Moment hierarchy for the spin-1/2 Heisenberg model on a 2/9-depleted kagome lattice, J = (0.4, −1, 0.5)

Spins 1/2 sit on an infinite kagome lattice with 2/9 of its sites removed. Its 2D cell has seven sites (A, B1 to B4, C1, C2), and C1(0,1) is C1 shifted by (0,1) cells. Each cell's ten bonds form three symmetry classes:
class 1, J₁ = 0.4: A–B1, A–B2, A–B3, A–B4 (making four-arm stars)
class 2, J₂ = −1: B1–C1, B2–C2, B3–C1(0,1), B4–C2(1,−1) (making three-site paths)
class 3, J₃ = 0.5: B1–B2, B3–B4 (making dimers)
H = Σ J Sᵢ·Sⱼ counts each bond once, with ħ = 1. Bound the ground-state energy per site, e.

Bounds and proved ranges are rounded outwards (lower ends down, upper ends up), and a tiny safety margin can shift even round values. Gaps and percentages come from the printed numbers.

Let c₁, c₂, c₃ be the means of ⟨S·S⟩ over each class. Then e = (8/35)c₁ − (4/7)c₂ + (1/7)c₃. Adding angular momenta shows −c₂ ≥ −1/4 on a bond, c₃ ≥ −3/4 on a bond and 2c₁ + c₃ ≥ −3/4 on a triangle (A, B1, B2). Multiplying by 4/7, 1/35 and 4/35 and summing gives e ≥ −0.2500.

Any state bounds e from above. These repeat a unit along the given cell vectors, perhaps with commuting or disjoint gates on top, so that interval arithmetic can evaluate them on the infinite lattice.
optimized unit | repeated by | e ≤
seven unentangled spins | (1,0) (0,1) | −0.19 + 10⁻⁶
seven spins with 10 commuting gates exp(−iθSᶻSᶻ), one a bond, in local axes | (1,0) (0,1) | −0.2099
one 14-site cluster | (1,1) (1,−1) | −0.2143
one 14-site cluster joined by two 4-site gates | (1,1) (1,−1) | −0.2166

The matrix ⟨P†Q⟩ over any list of operators is positive semidefinite in every state. A ground state averaged over symmetries keeps its energy, so entries can be equated under translations and 4 point operations, and many vanish or coincide by spin symmetries and time reversal. Optimizing over the remaining entries, or moments, is a semidefinite program, whose dual certificate is verified in interval arithmetic. Lists are centred on A, B1 and C1, with 1 included, and reach is the sum of an operator's sites' distances from the centre, in bonds. For example, with A, B1, B2 as sites 0 to 2, the matrix's real part, summed over components, includes
P \ Q | S₀ | S₁ | S₂ | iS₀×S₁ | iS₀×S₂
S₀ | 3/4 | c₁ | c₁ | −c₁ | −c₁
S₁ | c₁ | 3/4 | c₃ | c₁ | 0
S₂ | c₁ | c₃ | 3/4 | 0 | c₁
iS₀×S₁ | −c₁ | c₁ | 0 | 3/8 − (1/2)c₁ | (1/2)c₃
iS₀×S₂ | −c₁ | 0 | c₁ | (1/2)c₃ | 3/8 − (1/2)c₁

rung | operators added (how many at each centre) | moments | e ≥ | relative gap to −0.2166 | uncertified c₁, c₂, c₃ | seconds
1 | Sᵢ to reach 1 (5+4+3) | 8 | −0.5701 | 163% | −0.30, 0.75, −0.51 | <0.1
2 | Sᵢ to reach 6 (45+43+41) | 165 | −0.5701 | 163% | −0.30, 0.75, −0.51 | <0.1
3 | Sᵢ·Sⱼ on bonds to reach 8 (26+24+22) | 280 | −0.2459 | 14% | −0.07, 0.25, −0.61 | 0.1
4 | Sᵢ×Sⱼ on bonds to reach 8 (26+24+22) | 510 | −0.2375 | 9.6% | −0.17, 0.24, −0.41 | 0.2
5 | rank-2 SᵢSⱼ on bonds to reach 8 (26+24+22) | 510 | −0.2375 | 9.6% | −0.17, 0.24, −0.41 | 0.3
6 | products of spins two steps apart to reach 3 (36+27+15) | 855 | −0.2309 | 6.6% | −0.15, 0.24, −0.40 | 0.7
7 | three-spin products to reach 3 (40+28+20) | 1364 | −0.2286 | 5.5% | −0.15, 0.24, −0.40 | 1
8 | Sᵢ to reach 7 (59+58+57); Sᵢ×Sⱼ on bonds to reach 12 (54+53+52); products of spins two steps apart to reach 7 (72+78+81); three-spin products to reach 8 (72+76+84) | 4484 | −0.2271 | 4.8% | −0.15, 0.24, −0.39 | 36
Rank 2 is the symmetric traceless part of the tensor product, and pairs two steps apart get all three products. Three-spin products live on connected triples, as Sᵢ(Sⱼ·Sₖ) and Sᵢ·(Sⱼ×Sₖ). The levels of a bond require −c₂ ≥ −0.25, but rungs 1 and 2 have −0.75 and −0.75. Rung 3 has −0.25.

Starting from rung 7's −0.2286, each group of operators is either dropped or extended by one shell, and the extensions' gains were used to choose rung 8:
operators | e ≥ if dropped | next reach (how many) | moments | e ≥ if extended
Sᵢ | −0.2307 | 7 (59+58+57) | 1602 | −0.2286
Sᵢ·Sⱼ on bonds | −0.2287 | 9 (38+34+30) | 1465 | −0.2286
Sᵢ×Sⱼ on bonds | −0.2306 | 9 (38+34+30) | 1566 | −0.2284
rank-2 SᵢSⱼ on bonds | −0.2286 | 9 (38+34+30) | 1667 | −0.2286
products of spins two steps apart | −0.2298 | 4 (48+42+33) | 1568 | −0.2284
three-spin products | −0.2309 | 4 (56+40+20) | 1520 | −0.2285
Dropping three-spin products costs most, 0.0023 or 19% of that rung's gap. Adding Sᵢ·Sⱼ on bonds gained 0.3242 at first, but only 0.0001 of that is lost by dropping them now.

Rung 8 raises the −0.2500 worked out above to −0.2271, with a separate certificate that isn't printed. So −0.2271 ≤ e ≤ −0.2166, which is 0.0266 to 0.0371 below the unentangled state's −0.19. Diagonalizing 14 sites with periods (1,1) (1,−1) gives an uncertified −0.2257. Minimizing and maximizing a mean under rung 7 and e ≤ −0.2166 bounds it too.
symmetry-averaged mean | rung 8, uncertified | best trial state | proved range
c₁ | −0.152 | −0.138 | −0.263 to −0.024
c₂ | 0.239 | 0.230 | ≥ 0.203
c₃ | −0.389 | −0.375 | −0.604 to −0.129
S·S on A–C1 (2 steps) | −0.156 | not run | −0.280 to 0.038
S·S on A–B1(0,1) (3 steps) | −0.102 | not run | −0.341 to 0.200
S·S on A–A(0,1) (4 steps) | 0.115 | not run | ≥ −0.728
S·S on A–B2(0,1) (4 steps) | 0.022 | not run | not run

At other values of the spin S, rung 7 and a state with commuting gates, its repeating unit and angles chosen afresh for each row, give these bounds, beside the rung's uncertified means, all divided by S²:
S | e/S² ≥ | e/S² ≤ | relative gap | c₁ | c₂ | c₃ | S·S on A–C1
1 | −0.8434 | −0.7969 | 5.8% | −0.53 | 0.97 | −1.16 | −0.39
3/2 | −0.8139 | −0.7841 | 3.8% | −0.48 | 0.98 | −0.99 | −0.39
2 | −0.7998 | −0.7780 | 2.8% | −0.46 | 0.99 | −0.91 | −0.39
5/2 | −0.7914 | −0.7743 | 2.2% | −0.45 | 0.99 | −0.86 | −0.39
3 | −0.7860 | −0.7719 | 1.8% | −0.44 | 0.99 | −0.83 | −0.39